An interlayer exciton above a metal gate

The carriers' planes are d = 1 apart, and the nearer is 5 from the gate, so v = 1/√(r² + 1) − 1/√(r² + 121). In excitonic units the relative motion in the continuum plane has H = −½∇² + V, with V = −v. Enclose E, the lowest level with angular momentum m = 0.

Bounds are rounded outwards (lower ones down, upper ones up), and coefficients so as to raise the parabola. Gaps and percentages come from the printed numbers.

Near 0, v ≈ 10/11, and far out v ≈ 60/r³. Since V ≥ −1/r, the Coulomb level with no nodes, n = 1/2, gives E ≥ −1²/(2·0.5²) = −2. V is concave in r², so it lies below the parabola −0.629 + 0.07408r² that touches at r = 1.6. Its frequency is ω = √0.14816, so E ≤ −0.629 + ω ≤ −0.244.

The positive function ψ = (r + 0.8)^(0.68) exp(−0.85r) has
  Hψ/ψ = V − 0.36125 + 1.003/(r + 0.8) + 0.1088/(r + 0.8)².
Interval arithmetic shows that this exceeds −0.389 everywhere, so by Barta's theorem E does too.
Some values, each from the unrounded v:
r | r·v | V | parabola | Hψ/ψ
0.05 | 0.0454 | −0.908 | −0.629 | 0.0615
0.2 | 0.178 | −0.890 | −0.626 | −0.139
0.4 | 0.335 | −0.838 | −0.617 | −0.287
0.8 | 0.552 | −0.690 | −0.582 | −0.382
1 | 0.617 | −0.617 | −0.555 | −0.387
2 | 0.716 | −0.358 | −0.333 | −0.347
4 | 0.628 | −0.157 | 0.556 | −0.305
8 | 0.404 | −0.0505 | 4.11 | −0.296

Temple's E ≥ ⟨H⟩ − variance/(ρ − ⟨H⟩) needs a floor ρ under all but one level of m = 0. Counting nodes in a staircase below V gives ρ = −0.046. The trial φ = (1 + 0.91r)exp(−0.91r) has Hφ = (0.8281 − 0.3767855r)exp(−0.91r) + Vφ, so ⟨H⟩ ≈ 0.138017 − 0.481152 = −0.343135, the first term being kinetic, with variance 0.00111. Subtracting 0.00111/0.297 gives E ≥ −0.3469.

Lehmann's and Ritz's bounds from (1 + αr)exp(−αr), with a geometric sequence of α chosen afresh in each row. The moments (uncertified) are Ritz's, and the variance is that of the mixture with the highest Temple bound. Gaps are relative to the binding at the best upper bound.
functions | first α | ratio | ⟨r⟩ | ⟨v⟩ | variance | lower | upper | gap/binding | seconds, given the α
1 | 0.91 | – | 1.71 | 0.481 | 0.0011 | −0.3469 | −0.3431 | 0.011 | 0.03
2 | 1 | 2 | 1.61 | 0.498 | 6.2e-5 | −0.34435 | −0.34415 | 5.8e-4 | 0.02
3 | 0.88 | 1.5 | 1.62 | 0.498 | 1.1e-5 | −0.344187 | −0.344164 | 6.7e-5 | 0.03
5 | 1 | 1.3 | 1.61 | 0.498 | 1.1e-6 | −0.3441807 | −0.3441777 | 8.7e-6 | 0.04
8 | 0.9 | 1.2 | 1.61 | 0.498 | 2.7e-8 | −0.344178712 | −0.344178695 | 4.9e-8 | 0.07

So −0.344178712 ≤ E ≤ −0.344178695. Half of the variance comes from r < 0.82 with one function, and from r < 6.7 with 8. Relative to the binding energy, the earlier lower bounds fall short of the best upper one by 481% (Coulomb) and 13% (Barta).

Some low levels:
m, level | lower | upper
0, 1 | −0.34418 | −0.34417
1, 1 | −0.08902 | −0.08901
0, 2 | −0.04318 | −0.04317
2, 1 | −0.00575 | −0.00574
1, 2 | −0.00653 | −0.00652
0, 3 | −0.00230 | −0.00229
So 2p lies at least 0.0458 below 2s, with which 1/r makes it degenerate. The first two s levels' upper bounds give binding energies in the ratio 8.0, against 9 for 1/r.